The best order of 7 unequal inverse-square repellers in a linear harmonic trap

7 classical particles move on the x axis: 3 of kind A (charge q = 1, trap energy 0.5x²), 3 of kind B (charge q = 3, trap energy 0.5x²) and 1 of kind C (charge q = 4, trap energy 0.5x²). A pair at distance r adds qq′/r². Find the order in the ground state, and enclose its energy E₀.

Bounds, including the cost of other orders, are rounded outwards (lower ones down, upper ones up), and the closest rival's energy down and its slack up. Percentages come from the printed bounds.

Clusters first. Write each trap energy as kx²/2. The k total 7, so Lagrange's identity bounds the trap energy below by Σ_pairs kk′r²/14, and each pair can be minimized alone.
pair | number | energy | best r | minimum
AA | 3 | (1/14)r² + 1/r² | 1.934 | 0.5345
AB | 9 | (1/14)r² + 3/r² | 2.546 | 0.9258
AC | 3 | (1/14)r² + 4/r² | 2.736 | 1.0690
BB | 3 | (1/14)r² + 9/r² | 3.35 | 1.6036
BC | 3 | (1/14)r² + 12/r² | 3.6 | 1.8516
So E₀ ≥ 23.50. The sum of a triple's three such pair energies has the minimum (certified as below) AAA 1.964 (×1), AAB 2.757 (×9), AAC 3.046 (×3), BAB 3.761 (×9), BAC 4.132 (×9), BBB 5.892 (×1), BBC 6.397 (×3). Each pair lies in 5 triples, and dividing the total by 5 gives E₀ ≥ 26.40. The 35 clusters of 4, divided by 10, give 29.64. The 21 clusters of 5, divided by 10, give 32.90.

In a fixed order each pair energy is convex in x′ − x, so it lies above its tangent at trial positions, a constant force 2qq′/r³. The particles then decouple. With G the net force on one from the others, minimizing kx²/2 − Gx gives E ≥ E_trial − Σ (kx − G)²/(2k) for that whole order. Take BBAAABC at −3.77, −1.99, −0.82, −0.02, 0.77, 1.95, 3.89. For each later particle, a row gives the distance, the pair energy and the force on that particle.
B₁ | 1.78, 2.8406, 3.192 | 2.95, 0.3447, 0.234 | 3.75, 0.2133, 0.114 | 4.54, 0.1455, 0.064 | 5.72, 0.2751, 0.096 | 7.66, 0.2045, 0.053
B₂ | 1.17, 2.1915, 3.746 | 1.97, 0.773, 0.785 | 2.76, 0.3938, 0.285 | 3.94, 0.5798, 0.294 | 5.88, 0.3471, 0.118
A₃ | 0.8, 1.5625, 3.906 | 1.59, 0.3956, 0.498 | 2.77, 0.391, 0.282 | 4.71, 0.1803, 0.077
A₄ | 0.79, 1.6023, 4.056 | 1.97, 0.773, 0.785 | 3.91, 0.2616, 0.134
A₅ | 1.18, 2.1546, 3.652 | 3.12, 0.4109, 0.263
B₆ | 1.94, 3.1884, 3.287
particle | G | kx | slack
B₁ | −3.753 | −3.77 | 0.00014
B₂ | −2.036 | −1.99 | 0.0011
A₃ | −0.783 | −0.82 | 0.00068
A₄ | −0.17 | −0.02 | 0.011
A₅ | 0.988 | 0.77 | 0.024
B₆ | 1.822 | 1.95 | 0.0082
C₇ | 3.932 | 3.89 | 0.00088
The rows' pair energies sum to 4.0237 + 4.2852 + 2.5294 + 2.6369 + 2.5655 + 3.1884, and the trap adds 19.1867. The minimum for BBAAABC is therefore in [38.369, 38.416].

trial for BBAAABC | lower | upper | gap/E₀
equal spacing 1.3 from −3.9, matched to the equilibrium | −88 | 46 | 349%
equilibrium rounded to 0.1 | 37.2 | 38.5 | 3.4%
equilibrium rounded to 0.01 | 38.369 | 38.416 | 0.12%
equilibrium rounded to 0.001 | 38.41448 | 38.41469 | 0.00055%
Measured from the final upper bound, the cluster bounds leave 39%, 31%, 23% and 14%.

The closest rival, BBAABAC, taken at −3.84, −2.07, −0.9, −0.09, 1.01, 2.16, 3.72, has the unbalanced forces 0.003, −0.022, 0.107, −0.088, −0.018, 0.03, −0.002, so it can't go below its energy less its slack, 39.365 − 0.011 = 39.354. Certifying all 70 orders (up to reflection) at their equilibria, in interval arithmetic, took 0.2 s. The table has the lowest 14 and the highest two.
rank | order | spacings | E, at least
1 | BBAAABC | 1.78, 1.17, 0.80, 0.80, 1.17, 1.95 | 38.41468
2 | BBAABAC | 1.77, 1.17, 0.80, 1.10, 1.15, 1.56 | 39.365
3 | BBAAACB | 1.77, 1.17, 0.80, 0.80, 1.28, 1.90 | 39.380
4 | BABAABC | 1.40, 1.14, 1.10, 0.80, 1.17, 1.94 | 39.46
5 | BBABAAC | 1.76, 1.19, 1.11, 1.09, 0.85, 1.54 | 39.80
6 | BBBAAAC | 1.76, 1.54, 1.09, 0.79, 0.84, 1.54 | 39.82
7 | BAABABC | 1.39, 0.84, 1.08, 1.11, 1.19, 1.93 | 39.97
8 | BAAABBC | 1.39, 0.84, 0.79, 1.08, 1.54, 1.93 | 40.06
9 | BABAACB | 1.40, 1.14, 1.10, 0.81, 1.28, 1.90 | 40.45
10 | BABABAC | 1.40, 1.14, 1.11, 1.11, 1.15, 1.55 | 40.51
11 | BACAABB | 1.41, 1.24, 1.20, 0.81, 1.17, 1.77 | 40.79
12 | BAABACB | 1.39, 0.84, 1.08, 1.11, 1.30, 1.89 | 41.01
13 | BAAABCB | 1.39, 0.84, 0.79, 1.08, 1.67, 1.88 | 41.18
14 | BABBAAC | 1.39, 1.13, 1.46, 1.08, 0.84, 1.53 | 41.20
69 | AABBCBA | 0.91, 1.07, 1.43, 1.56, 1.61, 1.18 | 50.92
70 | AABCBBA | 0.91, 1.07, 1.54, 1.56, 1.49, 1.18 | 51.08
The first equilibrium's energy is at most 38.41469. So 38.41468 ≤ E₀ ≤ 38.41469, and the ground state is BBAAABC. Any inequivalent order costs at least 0.95 more, about 2.5% of E₀.